Effective mass along ∇x from the ground state's density, in a square lattice with plane group p4

In the infinite continuum, H = −∇² + (∇²√ρ)/√ρ has ground state √ρ, where

ρ = 1 − 0.5 C₁ − 0.1 C₂
C₁ = cos x cos y
C₂ = cos(2x + y) + cos(x − 2y)

For small k along ∇x the lowest band is φ|k|². Bound φ = m/m*, which is also a mean-field condensate's superfluid fraction at this density.

Bounds are rounded outwards (lower ones down, upper ones up). Percentages come from the printed numbers.

For periodic u, the state √ρ exp(iκ(x + u)) has energy κ²J, where J = ⟨ρ|∇(x + u)|²⟩ is a mean over the cell. The best u is exact to order κ², so φ = min J. Subdivision and a term-by-term estimate prove 0.3 ≤ ρ ≤ 1.51, so φ ≥ 0.3. By Cauchy–Schwarz, any conserved current also gives a lower bound. A uniform one gives φ ≥ 1/⟨1/ρ⟩ ≥ 0.91, and straight streamlines (Leggett) the mean of each line's harmonic mean, φ ≥ 0.92. At fixed x, ρ averages to 1, so no u(x) improves on φ ≤ 1.

Any u has a residual r = ∇·ρ∇(x + u), and correcting it would lower J by exactly ⟨r (−∇·ρ∇)⁻¹ r⟩. Replacing ρ there by its extremes puts the minimum between J − R/0.3 and J − R/1.51, where R = ⟨r (−∇²)⁻¹ r⟩. These 20 waves are needed, with −∇²f = tf:

wave | t | mean square
f₁ = sin(x + y) | 2 | 1/2
f₂ = sin(x − y) | 2 | 1/2
f₃ = sin(2x + y) | 5 | 1/2
f₄ = sin(x − 2y) | 5 | 1/2
f₅ = sin x | 1 | 1/2
f₆ = sin y | 1 | 1/2
f₇ = sin 2x | 4 | 1/2
f₈ = sin 2y | 4 | 1/2
f₉ = sin(2x − y) | 5 | 1/2
f₁₀ = sin(x + 2y) | 5 | 1/2
f₁₁ = sin(2x + 2y) | 8 | 1/2
f₁₂ = sin(2x − 2y) | 8 | 1/2
f₁₃ = sin 3x | 9 | 1/2
f₁₄ = sin 3y | 9 | 1/2
f₁₅ = sin(3x − y) | 10 | 1/2
f₁₆ = sin(x + 3y) | 10 | 1/2
f₁₇ = sin(3x + 2y) | 13 | 1/2
f₁₈ = sin(2x − 3y) | 13 | 1/2
f₁₉ = sin(4x + 2y) | 20 | 1/2
f₂₀ = sin(2x − 4y) | 20 | 1/2

∇x·∇C₁ = −0.5 f₁ − 0.5 f₂ and ∇x·∇C₂ = −2 f₃ − f₄. So u = 0 has r = 0.25 f₁ + 0.25 f₂ + 0.2 f₃ + 0.1 f₄ and R = 0.25²×(1/2)/2 + 0.25²×(1/2)/2 + 0.2²×(1/2)/5 + 0.1²×(1/2)/5 ≈ 0.03625, giving 0.879 ≤ φ ≤ 0.976, which gains nothing from below. Next vary u in f₁, f₂, f₃ and f₄.

−∇·(C₁∇f₁) = (1/2) f₇ + (1/2) f₈ + f₁₁
−∇·(C₂∇f₁) = (1/2) f₅ + (1/2) f₉ + (3/2) f₁₄ + (5/2) f₁₇
−∇·(C₁∇f₂) = (1/2) f₇ − (1/2) f₈ + f₁₂
−∇·(C₂∇f₂) = −(1/2) f₆ − (1/2) f₁₀ + (3/2) f₁₃ + (5/2) f₁₈
−∇·(C₁∇f₃) = (1/2) f₅ + f₁₀ + (3/2) f₁₃ + 2 f₁₇
−∇·(C₂∇f₃) = (5/2) f₁₅ + (5/2) f₁₆ + 5 f₁₉
−∇·(C₁∇f₄) = −(1/2) f₆ + f₉ − (3/2) f₁₄ + 2 f₁₈
−∇·(C₂∇f₄) = (5/2) f₁₅ − (5/2) f₁₆ + 5 f₂₀

With coefficients c₁, c₂, c₃ and c₄, J = 1 − 0.25 c₁ − 0.25 c₂ − 0.2 c₃ − 0.1 c₄ + c₁² + c₂² + 2.5 c₃² + 2.5 c₄². Near its minimum, u = 0.12 f₁ + 0.12 f₂ + 0.04 f₃ + 0.02 f₄ has J ≈ 0.96380 and
r = 0.01 f₁ + 0.01 f₂ + 0.016 f₅ − 0.011 f₆ + 0.06 f₇ + 0.016 f₉ + 0.014 f₁₀ + 0.06 f₁₁ + 0.06 f₁₂ + 0.048 f₁₃ + 0.003 f₁₄ + 0.015 f₁₅ + 0.005 f₁₆ + 0.07 f₁₇ + 0.05 f₁₈ + 0.02 f₁₉ + 0.01 f₂₀.
Then R ≈ 0.001622 (its largest parts being 28% from f₇, 14% from f₁₁ and 14% from f₁₂), so 0.9583 ≤ φ ≤ 0.9628. The best u has the symmetry of ∇x·∇ρ, and all such waves up to a cutoff give:

symmetrized waves in u | J ≤ | φ ≥ | φ ≤ | width/(1 − φ) | time
10 with t ≤ 5 | 0.9630 | 0.9594 | 0.9623 | 7.6% | 1 ms
22 with t ≤ 13 | 0.96183 | 0.96149 | 0.96177 | 0.73% | 2 ms
50 with t ≤ 32 | 0.961698 | 0.961673 | 0.961693 | 0.052% | 1 ms
112 with t ≤ 72 | 0.96168760 | 0.96168727 | 0.96168753 | 0.00068% | 2 ms

So 1.03983879 ≤ m*/m ≤ 1.03983908. Second order in ρ − 1 gives 1 − 0.03625, which is provably too high, by about 5.4% of 1 − φ.

Changing the modulation gives:

ρ | second order | certified φ
1 − 0.25 C₁ − 0.05 C₂ | 0.9909 | [0.9908, 0.9909]
1 − 0.1 C₂ | 0.9950 | [0.9949, 0.9950]
1 − 0.5 C₁ | 0.9688 | [0.9676, 0.9677]